Lowest level of a pentomino with repulsive walls

· A B C
D E · ·

In the union of these 5 unit squares, a particle has the energy ∫|∇ψ|² + ∮αψ², so that ∂ψ/∂n + αψ = 0 on the boundary. Here α = 3 on every wall. Bound the lowest eigenvalue λ, in the continuum. Where is the coarse lower bound's slack?

Bounds are rounded outwards (lower ones down, upper ones up). Gaps come from the printed bounds.

A constant ψ gives λ ≤ (3×12)/5 = 36/5. Along a straight run of squares, the energy per unit probability is at least the lowest level of an interval with the same length and end coefficients.

direction | runs | length | α at the ends | level ≥
along x | ABC | 3 | 3, 3 | 0.74
along x | DE | 2 | 3, 3 | 1.42
along y | AE | 2 | 3, 3 | 1.42
along y | B, C, D | 1 | 3, 3 | 3.90

No square's two runs are cheaper than A's, so slicing gives λ ≥ 2.16.

From above, try a piecewise bilinear ψ with these corner values:

 ·  4 14  7  1
 3 18 19  6  2
 4 13  4  ·  ·

Summed over A to E, ∫|∇ψ|² = (804 + 660 + 154 + 924 + 796)/6 = 1669/3 and ∫ψ² = (7188 + 5082 + 652 + 3702 + 6934)/36 = 11779/18. The integral of ψ² is 3001/3 where α = 3. So λ ≤ 64032/11779 ≤ 5.437.

Hersch's method gives each shared edge its own number p, and adds p∫ψ² over that edge to the energy on one side and −p∫ψ² on the other, which changes nothing in total. Each square then separates into intervals with these Robin coefficients at their ends (α at walls), and λ is at least the lowest square's level. The table gives each interval's two coefficients and its ground state, with rounded constants and coordinates measured within the square, and adds up the exact levels, each rounded down.

square | x ends: ground state | y ends: ground state | level ≥
A | (3, 0.55): sin(1.47x + 0.46) | (0.1, 3): sin(1.25(1−y) + 0.40) | 2.16 + 1.57 = 3.73
B | (−0.55, 0.82): sinh(0.408(1−x) + 0.55) | (3, 3): sin(1.98y + 0.58) | −0.17 + 3.90 = 3.73
C | (−0.82, 3): sinh(0.404(1−x) + 0.14) | (3, 3): sin(1.98y + 0.58) | −0.17 + 3.90 = 3.73
D | (3, −0.82): sinh(0.404x + 0.14) | (3, 3): sin(1.98y + 0.58) | −0.17 + 3.90 = 3.73
E | (0.82, 3): sin(1.57(1−x) + 0.48) | (3, −0.1): sin(1.12y + 0.36) | 2.46 + 1.26 = 3.72

Hence λ ≥ 3.72, set by E. Subdividing tightens this. Each row below uses the optimal p on its grid for the lower bound, and Rayleigh–Ritz with piecewise biquadratic functions for the upper one. Graded parts grow as 1:3:5:… from both ends.

parts per side | numbers p | functions | lower | upper | gap/upper | time
1 | 4 | 33 | 3.73 | 3.89 | 4.1% | 5 ms
2 equal | 28 | 105 | 3.823 | 3.879 | 1.4% | 10 ms
4 graded | 136 | 369 | 3.859 | 3.876 | 0.44% | 20 ms
8 graded | 592 | 1377 | 3.8707 | 3.8751 | 0.11% | 60 ms
16 graded | 2464 | 5313 | 3.8739 | 3.8751 | 0.031% | 0.2 s

With undivided squares, the best p makes all 5 levels equal, and their Lagrange multipliers act as probabilities. On the best trial state the 5 inequalities have a total slack of 3.8751 − 3.73 ≈ 0.15. The shares, uncertified, are:

square | multiplier | trial probability | slack
A | 32.1% | 33.3% | 40.8%
E | 29.1% | 29.1% | 39.3%
B | 21.9% | 21.7% | 10.0%
D | 12.6% | 11.1% | 9.8%
C | 4.3% | 4.8% | 0.1%